The order of levels in a three-term power-law potential in two dimensions

(a) A particle in two dimensions has H = −∇² + V with V = 9r³ + r²/2 − 1/r (ħ²/2m = 1). Let E(n, ℓ) be the level with n radial nodes and angular momentum ℓ ≥ 0. Place E(1, 2) among the nodeless levels E(0, ℓ).
(b) As in (a), with V = 9r³ + r²/2 − 2/r.

Bounds are rounded outwards (lower ones down, upper ones up). Percentages come from the rounded numbers as printed.

(a) Sector ℓ = 2. Writing ψ = r²e^(2iθ)f(r) makes f a radial function in 6 dimensions, with ∇²f = f″ + 5f′/r and weight r⁵. Let ξ = P exp(−∫W dr) have one node. States that vanish at ξ's node form a subspace of codimension one, on which Barta's argument works on each side, so E(1, 2) ≥ inf U with U = Hξ/ξ = V + div W − W² + (2WP′ − ∇²P)/P and div W = W′ + 5W/r. W is chosen to cancel the pole, and primes mean d/dr. Take P = r − 7/8 and W = 21r/4 − 9/4 + 115/(256r). Then
  2WP′ − ∇²P = 21r/2 − 9/2 − 525/(128r) = (21/2 + 75/(16r))(r − 7/8)
  V + div W − W² = 9r³ − 433r²/16 + 189r/8 + 11121/512 − 5237/(512r) + 104535/(65536r²)
  U = 9r³ − 433r²/16 + 189r/8 + 16497/512 − 2837/(512r) + 104535/(65536r²)
  r²(U − 168/5) = 9r⁵ − 433r⁴/16 + 189r³/8 − 3531r²/2560 − 2837r/512 + 104535/65536 = (r − 5/4)²[(r − 1/2)²(9r + 2185/656) + (363/328)(r − 91/264)²] + (169/960)(r − 295/416)² ≥ 0
so E(1, 2) ≥ 168/5 = 33.6.

Take φ = r³ e^(−7r) and the orthogonal χ = (r − 6/7)φ. Matrix elements are taken as (g, Hh) = ∫(g′h′ + Vgh). Averaging over the normalized φ², ⟨rⁿ⁺¹⟩/⟨rⁿ⟩ = (n + 12)/14, so ⟨1/r²⟩ = 98/55, ⟨1/r⟩ = 14/11, ⟨r⟩ = 6/7, ⟨r²⟩ = 39/49, ⟨r³⟩ = 39/49, ⟨r⁴⟩ = 585/686 and ⟨r⁵⟩ = 2340/2401. Then
  (φ, Hφ) = ⟨9r³ + r²/2 + 49 − 43/r + 9/r²⟩ = 351/49 + 39/98 + 49 − 602/11 + 882/55 = 96321/5390
  (φ, Hχ) = ⟨9r⁴ − 101r³/14 − 3r²/7 + 49r − 92 + 342/(7r) − 54/(7r²)⟩ = 5265/686 − 3939/686 − 117/343 + 42 − 92 + 684/11 − 756/55 = 76/2695
  (χ, Hχ) = ⟨9r⁵ − 209r⁴/14 + 282r³/49 + 2419r²/49 − 141r + 964/7 − 2556/(49r) + 324/(49r²)⟩ = 21060/2401 − 122265/9604 + 10998/2401 + 94341/2401 − 846/7 + 964/7 − 5112/77 + 648/55 = 1142557/528220
  ‖χ‖² = ⟨r² − 12r/7 + 36/49⟩ = 39/49 − 72/49 + 36/49 = 3/49
The Ritz values solve (E − 96321/5390)(E − 1142557/32340) = 5776/444675, so E(0, 2) ≤ 1720483/64680 − √((564631/64680)² + 5776/444675) < 17.87 and E(1, 2) ≤ 1720483/64680 + √((564631/64680)² + 5776/444675) < 35.34.

Sector ℓ = 4, where ψ = r⁴f(r) times a harmonic and the weight is r⁹. The state f = e^(−a²r²/2) has ⟨rⁿ⁺²⟩/⟨rⁿ⟩ = (n + 10)/(2a²) and ⟨r⟩ = 315√π/(256a), and kinetic energy 5a². So ⟨H⟩ = 5a² + 31185√π/(512a³) + 5/(2a²) − 35√π·a/128, which has a minimum near a = 2.03, and a = 2 gives E(0, 4) ≤ 20 + 31185√π/4096 + 5/8 − 35√π/64 < 33.16.

Sector ℓ = 5, where ψ = r⁵f(r) times a harmonic and the weight is r¹¹. Here H ≥ inf U with U = V + div W − W² and div W = W′ + 11W/r. For W = 5,
  div W = 55/r and W² = 25
  U = 9r³ + r²/2 − 25 + 54/r
  r(U − 181/5) = 9r⁴ + r³/2 − 306r/5 + 54 = (r − 6/5)²(9r² + 221r/10 + 276/25) + (726/25)(r − 63/55)² ≥ 0
so E(0, 5) ≥ 181/5 = 36.2.

So E(0, 4) < E(1, 2) < E(0, 5), with 33.60 ≤ E(1, 2) ≤ 35.34, a width of 11% of its numerical height above E(0, 2). Numerically (uncertified), E(1, 2) ≈ 34.061, E(0, 2) ≈ 17.542, E(0, 4) ≈ 33.096 and E(0, 5) ≈ 41.283.

(b) Sector ℓ = 2. Writing ψ = r²e^(2iθ)f(r) makes f a radial function in 6 dimensions, with ∇²f = f″ + 5f′/r and weight r⁵. The isotonic potential V₀ = 16r² − 79/(400r²) has levels eₙ = 4(4n + 59/10). Since
  r²(V − V₀ + 43/5) = 9r⁵ − 31r⁴/2 + 43r²/5 − 2r + 79/400 = (r − 11/10)²[(20449/5040)(r − 126/715)² + 9r³ + 1223r²/5040] + r²/8 + 3r/400 + 563/12500 ≥ 0
min–max gives E(1, 2) ≥ 198/5 − 43/5 = 31.

Take φ = r³ e^(−7r) and the orthogonal χ = (r − 6/7)φ. Averaging over the normalized φ², ⟨rⁿ⁺¹⟩/⟨rⁿ⟩ = (n + 12)/14, so ⟨1/r²⟩ = 98/55, ⟨1/r⟩ = 14/11, ⟨r⟩ = 6/7, ⟨r²⟩ = 39/49, ⟨r³⟩ = 39/49, ⟨r⁴⟩ = 585/686 and ⟨r⁵⟩ = 2340/2401. Then
  (φ, Hφ) = ⟨9r³ + r²/2 + 49 − 44/r + 9/r²⟩ = 351/49 + 39/98 + 49 − 56 + 882/55 = 89461/5390
  (φ, Hχ) = ⟨9r⁴ − 101r³/14 − 3r²/7 + 49r − 93 + 348/(7r) − 54/(7r²)⟩ = 5265/686 − 3939/686 − 117/343 + 42 − 93 + 696/11 − 756/55 = 321/2695
  (χ, Hχ) = ⟨9r⁵ − 209r⁴/14 + 282r³/49 + 2419r²/49 − 142r + 976/7 − 2592/(49r) + 324/(49r²)⟩ = 21060/2401 − 122265/9604 + 10998/2401 + 94341/2401 − 852/7 + 976/7 − 5184/77 + 648/55 = 100127/48020
  ‖χ‖² = ⟨r² − 12r/7 + 36/49⟩ = 39/49 − 72/49 + 36/49 = 3/49
The Ritz values solve (E − 89461/5390)(E − 100127/2940) = 34347/148225, so E(0, 2) ≤ 1638163/64680 − √((564631/64680)² + 34347/148225) < 16.59 and E(1, 2) ≤ 1638163/64680 + √((564631/64680)² + 34347/148225) < 34.08.

Sector ℓ = 3, where ψ = r³f(r) times a harmonic and the weight is r⁷. The state f = e^(−a²r²/2) has ⟨rⁿ⁺²⟩/⟨rⁿ⟩ = (n + 8)/(2a²) and ⟨r⟩ = 35√π/(32a), and kinetic energy 4a². So ⟨H⟩ = 4a² + 2835√π/(64a³) + 2/a² − 5√π·a/8, which has a minimum near a = 2.01, and a = 2 gives E(0, 3) ≤ 16 + 2835√π/512 + 1/2 − 5√π/4 < 24.10.

Sector ℓ = 5, where ψ = r⁵f(r) times a harmonic and the weight is r¹¹. Here H ≥ inf U with U = V + div W − W² and div W = W′ + 11W/r. For W = 5,
  div W = 55/r and W² = 25
  U = 9r³ + r²/2 − 25 + 53/r
  r(U − 283/8) = 9r⁴ + r³/2 − 483r/8 + 53 = (r − 7/6)²(9r² + 43r/2 + 263/12) + 16(r − 77/64)² + 61/6912 ≥ 0
so E(0, 5) ≥ 283/8 > 35.37.

So E(0, 3) < E(1, 2) < E(0, 5), with 31.00 ≤ E(1, 2) ≤ 34.08, a width of 19% of its numerical height above E(0, 2). These bounds don't place E(0, 4). Numerically (uncertified), E(1, 2) ≈ 32.798, E(0, 2) ≈ 16.243, E(0, 3) ≈ 24.075, E(0, 4) ≈ 32.118 and E(0, 5) ≈ 40.390.